One proton and two neutrons in the 0f7/2 shell with J = 0 and J = 2 pairing: bounds on the lowest I = 7/2, T = 1/2 level

One proton and two neutrons occupy one j = 7/2 orbit, a finite basis of 16 states, as in the simplest model of ⁴³Sc on a ⁴⁰Ca core. In MeV,
H = −n₀ − 0.25 n₂,
where n_J counts the pairs of angular momentum J = 0, …, 7 (isospin 1 for even J, 0 for odd). Bound E, the lowest of the three levels with total spin I = 7/2 and isospin T = 1/2.

After allowing for any numerical error, bounds are rounded outwards (lower ones down, upper ones up). Gaps and percentages come from the printed numbers.

⟨H⟩ depends only on the mean n_J ≥ 0, so minimizing it under any conditions that every state obeys bounds E from below. There are 3·2/2 = 3 pairs, so E ≥ 3·(−1) = −3. Written as a sum over pairs, T² fixes Y = n₀ + n₂ + n₄ + n₆ at T(T + 1)/2 + 3·3·1/8 = 3/2. Likewise I² fixes X = 2 n₁ + 6 n₂ + 12 n₃ + 20 n₄ + 30 n₅ + 42 n₆ + 56 n₇ at I(I + 1) + 3·1·j(j + 1) = 63/4 + 189/4 = 63. These sum rules give −1.500, at n₀ = 3/2, n₅ = 21/26 and n₇ = 9/13.

The square of the rank-k multipole operator (k = 2, …, 7) can't be negative. Recoupled into pairs, it is G_k = 3 + 2 Σ R_k(J) n_J ≥ 0, with R_k(J) = −8(−1)^J{7/2 7/2 J; 7/2 7/2 k} (a 6j symbol). The isovector one (k ≥ 1) is G′_k = 9 + 2 (Σ_(J even) − 3 Σ_(J odd)) R_k(J) n_J ≥ 0. The SO(5) quasi-spin Casimir gives n₀ = [(3 − v)(19 − v)/4 + t(t + 1) − 3/4]/8 at seniority v and reduced isospin t. State counting allows (v, t) = (1, 1/2) and (3, 1/2), with n₀ = 9/8 and 0, so n₀ ≤ 9/8.

Of these 14 inequalities the minimum violates one. Each step imposes the violated one that raises the bound most. Bounds come from the unrounded minima.
1. Imposing n₀ ≤ 9/8 gives E ≥ −1.219, at n₀ = 9/8, n₂ = 3/8, n₅ ≈ 0.894 and n₇ ≈ 0.606.
Now all 14 hold. The linear program's multipliers give a certificate, in which no term after the first is negative in this sector. Using Σ n_J = 3,
H = −1.21875 + 0.25 n₄ + 0.25 n₆ + 0.75 (9/8 − n₀) − 0.25 (Y − 3/2) ≥ −1.21875.
Leaving out one group at a time, the linear program falls to −1.500 without seniority, and can spare the G′_k, the even-rank G_k or the odd-rank G_k.

Trial states in this sector bound E from above. The one of seniority 1, with n_J ≈ 1.13, 0.13, 0.07, 0.29, 0.13, 0.46, 0.18, 0.63, gives E ≤ −1.142. One of greatest G₂, with n_J ≈ 0.75, 0.42, 0.71, 0.08, 0.04, 0.01, 0.0007, 1.00, gives E ≤ −0.926. The best I = 7/2, T = 1/2 vector in 16 determinants (6 ms), with n_J ≈ 1.12, 0.16, 0.13, 0.28, 0.10, 0.35, 0.15, 0.70, gives E ≤ −1.148. The best vector's excess of 0.071 MeV over −1.219 comes from the certificate's terms (multiplier times value in the unrounded state), led by 0.25·0.151 for n₆ (53%), 0.25·0.104 for n₄ (37%) and 0.75·0.00833 for (9/8 − n₀) (9%). The other 1% is rounding.

For O of the form a†a†a† (T1) or a†a†a (T2), the three-body terms of O†O + OO† ≥ 0 cancel, which leaves 37 matrix conditions on the n_J, of size ≤ 8. Another minimum of the linear program violates one, namely T2 at rank 7/2 and isospin 1/2. With all 37, a minimum (uncertified) has n_J ≈ 1.13, 0.16, 0.38, 0.20, 0.00, 0.22, 0.00, 0.92.
conditions | E ≥ | gap | time
sum rules | −1.500 | 34% | <1 ms
linear program | −1.219 | 6.9% | 1 ms
+ T1 | −1.219 | 6.9% | 20 ms
+ T2 | −1.219 | 6.9% | 50 ms
Gaps to the upper bound are shares of the 1.027 MeV of binding below −0.121, the mean energy of all T = 1/2 states. So −1.219 ≤ E ≤ −1.148 MeV.

Nearby spins have these numbers of levels, two lower bounds and upper bound.
I | levels | linear program | + T1, T2 | E ≤
1/2 | 1 | −0.38 | −0.38 | 0.01
3/2 | 1 | −0.38 | −0.38 | −0.29
5/2 | 2 | −0.38 | −0.38 | −0.14
7/2 | 3 | −1.22 | −1.22 | −1.14
9/2 | 2 | −0.38 | −0.38 | −0.33
11/2 | 2 | −0.38 | −0.38 | −0.27
13/2 | 2 | −0.35 | −0.32 | 0.01
15/2 | 1 | −0.25 | −0.24 | 0.01
The lowest T = 1/2 level lies at or below −1.14. Run on all 10 possible spins, listed or not, the linear program proves that it has I = 7/2, the least bound among the rest being −0.38 at I = 1/2.